From D towards DQG, one inequality at a time: PO, (5e, 4o)

The bond length is set to 1.49 Å. H is the Coulomb Hamiltonian of 5 electrons in the 4 natural orbitals of a ²B₁ CASSCF/cc-pVDZ solution, with 9 inner orbitals (7 a₁, 1 b₁, 1 b₂) kept full. This finite model is defined by its integrals in double precision, and its lower bounds say nothing about the continuum.

Orbitals (C2v labels; main atomic weights):
1 (b₁): π; O 2p 76%, P 3p 23%
2 (b₂): π; O 2p 69%, P 3p 30%
3 (b₁): π*; P 3p 77%, O 2p 22%
4 (b₂): π*; P 3p 66%, O 2p 30%

The determinant Φ with occupations |2210⟩ and unpaired spins up lies at −415.5543 hartree. E is H's lowest doublet eigenvalue, in millihartree (mEh) from there, and −E will be called the correlation energy. Starting from the D lower bound, how much does each short violated inequality of type Q or G buy?

Energy bounds are rounded outwards (lower ones down, upper ones up). The gaps and percentages that follow come from the printed numbers.

⟨H⟩ is linear in the one- and two-electron density matrices (the moments), so its minimum under conditions that every state obeys is a lower bound, here certified in interval arithmetic. The minimizing moments are called the optimum. With annihilators a, occupations n = a†a and their total N, ⟨B†B⟩ ≥ 0 for any linear combination B of monomials aa (D), a†a† (Q) or a†a (G). With S_z = S = 1/2, the sum rules are ⟨X(N↑ − 3)⟩ = ⟨X(N↓ − 2)⟩ = ⟨XS₊⟩ = 0 for X = 1 or a†a.

Full CI (10 ²B₁ functions) gives a state Ψ with the leading weights |2210⟩ 0.9418, |2012⟩ 0.0343, |1121⟩ 0.0205, |1022⟩ 0.0021, |2111⟩ 0.0008, |0212⟩ 0.0003 and occupations 1.977, 1.906, 1.023, 0.095. Ψ proves E ≤ −51.612 and is numerically exact, so a lower bound's gap to that is its own slack. D gives E ≥ −975.3, a gap of 1790% of the correlation energy, and DQG gives E ≥ −52.581 (1.9%, in 0.03 s). Each step below finds a few monomials that expose a violation in the last optimum, imposes the condition on all their combinations (a small block of its matrix), and minimizes again. Progress is given as a share of the way from D to DQG. Moments are uncertified, and those of the D optimum include the occupations 1.030, 1.873, 1.470, 0.627.

Step 1. The optimum violates G on orbitals 1, 2 [π] and 3 [π*]. Take B₁ = a†₃↑a₂↓ and B₂ = a†₁↑a₂↓.
rounded mean of | Ψ | D
B₁†B₁ = n₂↓(1−n₃↑) = n₂↓ − n₂↓n₃↑ | 0.000 | −0.365
B₂†B₂ = (1−n₁↑)n₂↓ = n₂↓ − n₁↑n₂↓ | 0.000 | −0.384
B₁†B₂ = −n₂↓a†₁↑a₃↑ | 0.000 | 1.124
The last column's −0.384 for B₂ is already impossible, and the cross term makes it worse. For B = B₁ − B₂, ⟨B†B⟩ = −0.365 − 0.384 − 2×1.124 = −2.997, against 0.000 in Ψ. Then E ≥ −882.7, up by 92.6, and 10% of the way.

Step 2. The optimum violates G on orbitals 1, 2 [π]. For B = a†₂↑a₁↑, B†B = n₁↑(1−n₂↑) = n₁↑ − n₁↑n₂↑ has the mean 0.049 in Ψ, but −0.891 in that optimum. Then E ≥ −846.6, up by 36.1, and 14% of the way.

Step 3. The optimum violates G on orbitals 1, 2 [π] and 3, 4 [π*]. Take B₁ = a†₄↑a₃↑ and B₂ = a†₂↑a₁↑.
rounded mean of | Ψ | after step 2
B₁†B₁ = n₃↑(1−n₄↑) = n₃↑ − n₃↑n₄↑ | 0.950 | 0.503
B₂†B₂ = n₁↑(1−n₂↑) = n₁↑ − n₁↑n₂↑ | 0.049 | 0.000
B₁†B₂ = a†₃↑a₄↑a†₂↑a₁↑ = a†₂↑a†₃↑a₄↑a₁↑ | 0.000 | −0.843
In the last column B₂ has a mean square of about zero, which by Cauchy–Schwarz leaves no room for such a cross term. For B = B₁ + B₂, ⟨B†B⟩ = 0.503 + 0.000 − 2×0.843 = −1.183, against 0.999 in Ψ. Then E ≥ −842.3, up by 4.3, and 14% of the way.

Step 4. The optimum violates G on orbitals 1, 2 [π] and 3, 4 [π*]. Take B₁ = a†₃↑a₄↑ and B₂ = a†₂↑a₁↑.
rounded mean of | Ψ | after step 3
B₁†B₁ = (1−n₃↑)n₄↑ = n₄↑ − n₃↑n₄↑ | 0.001 | 0.339
B₂†B₂ = n₁↑(1−n₂↑) = n₁↑ − n₁↑n₂↑ | 0.049 | 0.011
B₁†B₂ = a†₄↑a₃↑a†₂↑a₁↑ = a†₂↑a†₄↑a₃↑a₁↑ | 0.000 | 0.817
In the last column the cross term's size exceeds the Cauchy–Schwarz limit √(0.339×0.011) = 0.061. For B = B₁ − B₂, ⟨B†B⟩ = 0.339 + 0.011 − 2×0.817 = −1.284, against 0.050 in Ψ. Then E ≥ −838.4, up by 3.9, and 15% of the way.

Step 5. The optimum violates Q on orbitals 2 [π] and 4 [π*]. Take B₁ = a†₂↑a†₂↓ and B₂ = a†₂↓a†₄↑.
rounded mean of | Ψ | after step 4
B₁†B₁ = (1−n₂↑)(1−n₂↓) = 1 − n₂↑ − n₂↓ + n₂↑n₂↓ | 0.036 | 0.039
B₂†B₂ = (1−n₂↓)(1−n₄↑) = 1 − n₂↓ − n₄↑ + n₂↓n₄↑ | 0.008 | −0.036
B₁†B₂ = (1 − n₂↓)a†₄↑a₂↑ | −0.003 | −0.562
The last column's −0.036 for B₂ is already impossible, and the cross term makes it worse. For B = B₁ + B₂, ⟨B†B⟩ = 0.039 − 0.036 − 2×0.562 = −1.121, against 0.038 in Ψ. Then E ≥ −834.6, up by 3.8, and 15% of the way.

Step 6. The optimum violates G on orbitals 1, 2 [π]. Take B₁ = a†₂↓a₁↓ and B₂ = a†₁↑a₂↑.
rounded mean of | Ψ | after step 5
B₁†B₁ = n₁↓(1−n₂↓) = n₁↓ − n₁↓n₂↓ | 0.035 | 0.107
B₂†B₂ = (1−n₁↑)n₂↑ = n₂↑ − n₁↑n₂↑ | 0.001 | −0.065
B₁†B₂ = a†₁↓a₂↓a†₁↑a₂↑ = a†₁↑a†₁↓a₂↓a₂↑ | 0.003 | −0.929
The last column's −0.065 for B₂ is already impossible, and the cross term makes it worse. For B = B₁ + B₂, ⟨B†B⟩ = 0.107 − 0.065 − 2×0.929 = −1.816, against 0.042 in Ψ. Then E ≥ −820.3, up by 14.3, and 17% of the way.

Step 7. The optimum violates G on orbitals 1 [π] and 3 [π*]. Take B₁ = a†₃↑a₁↓ and B₂ = a†₁↑a₁↓.
rounded mean of | Ψ | after step 6
B₁†B₁ = n₁↓(1−n₃↑) = n₁↓ − n₁↓n₃↑ | 0.000 | −0.056
B₂†B₂ = (1−n₁↑)n₁↓ = n₁↓ − n₁↑n₁↓ | 0.001 | −0.166
B₁†B₂ = −n₁↓a†₁↑a₃↑ | −0.001 | 0.648
The last column's −0.166 for B₂ is already impossible, and the cross term makes it worse. For B = B₁ − B₂, ⟨B†B⟩ = −0.056 − 0.166 − 2×0.648 = −1.518, against 0.003 in Ψ. Then E ≥ −796.7, up by 23.6, and 19% of the way.

Step 8. The optimum violates G on orbitals 1, 2 [π] and 3, 4 [π*]. Take B₁ = a†₄↑a₂↑ and B₂ = a†₁↑a₃↑.
rounded mean of | Ψ | after step 7
B₁†B₁ = n₂↑(1−n₄↑) = n₂↑ − n₂↑n₄↑ | 0.950 | 0.118
B₂†B₂ = (1−n₁↑)n₃↑ = n₃↑ − n₁↑n₃↑ | 0.001 | −0.124
B₁†B₂ = a†₂↑a₄↑a†₁↑a₃↑ = a†₁↑a†₂↑a₄↑a₃↑ | 0.000 | 0.455
The last column's −0.124 for B₂ is already impossible, and the cross term makes it worse. For B = B₁ − B₂, ⟨B†B⟩ = 0.118 − 0.124 − 2×0.455 = −0.916, against 0.951 in Ψ. Then E ≥ −773.5, up by 23.2, and 22% of the way.

Step 9. The optimum violates Q on orbitals 1, 2 [π] and 3, 4 [π*]. Take B₁ = a†₁↑a†₄↑ and B₂ = a†₂↑a†₃↑.
rounded mean of | Ψ | after step 8
B₁†B₁ = (1−n₁↑)(1−n₄↑) = 1 − n₁↑ − n₄↑ + n₁↑n₄↑ | 0.000 | 0.055
B₂†B₂ = (1−n₂↑)(1−n₃↑) = 1 − n₂↑ − n₃↑ + n₂↑n₃↑ | 0.000 | 0.055
B₁†B₂ = a₄↑a₁↑a†₂↑a†₃↑ = a†₂↑a†₃↑a₄↑a₁↑ | 0.000 | −0.365
In the last column the cross term's size exceeds the Cauchy–Schwarz limit √(0.055×0.055) = 0.055. For B = B₁ + B₂, ⟨B†B⟩ = 0.055 + 0.055 − 2×0.365 = −0.620, against 0.000 in Ψ. Then E ≥ −765.3, up by 8.2, and 23% of the way.

Step 10. The optimum violates Q on orbitals 1, 2 [π] and 3, 4 [π*]. Take B₁ = a†₁↑a†₂↑ and B₂ = a†₃↑a†₄↑.
rounded mean of | Ψ | after step 9
B₁†B₁ = (1−n₁↑)(1−n₂↑) = 1 − n₁↑ − n₂↑ + n₁↑n₂↑ | 0.000 | 0.044
B₂†B₂ = (1−n₃↑)(1−n₄↑) = 1 − n₃↑ − n₄↑ + n₃↑n₄↑ | 0.000 | 0.044
B₁†B₂ = a₂↑a₁↑a†₃↑a†₄↑ = a†₃↑a†₄↑a₂↑a₁↑ | 0.000 | 0.478
In the last column the cross term's size exceeds the Cauchy–Schwarz limit √(0.044×0.044) = 0.044. For B = B₁ − B₂, ⟨B†B⟩ = 0.044 + 0.044 − 2×0.478 = −0.868, against 0.000 in Ψ. Then E ≥ −707.1, up by 58.2, and 29% of the way.

Some later steps, taken in the same way:
step | type | the block's lowest eigenvalue | E ≥ | of the way | gap over −E
15 | Q | −0.31 | −608.5 | 40% | 1079%
20 | G | −0.35 | −473.0 | 54% | 816%
30 | Q | −0.31 | −309.4 | 72% | 499%
40 | Q | −0.20 | −194.2 | 85% | 276%

At step 10, withdrawing the block of step 1, 2, 3, 4, 5, 6, 7, 8, 9 or 10 would cost 39.1, under 0.1, 7.6, 1.5, 11.8, 18.0, 6.9, under 0.1, 27.3 or 58.2 mEh. After step 40, the whole matrices still have an eigenvalue of −0.40 in Q and −0.49 in G.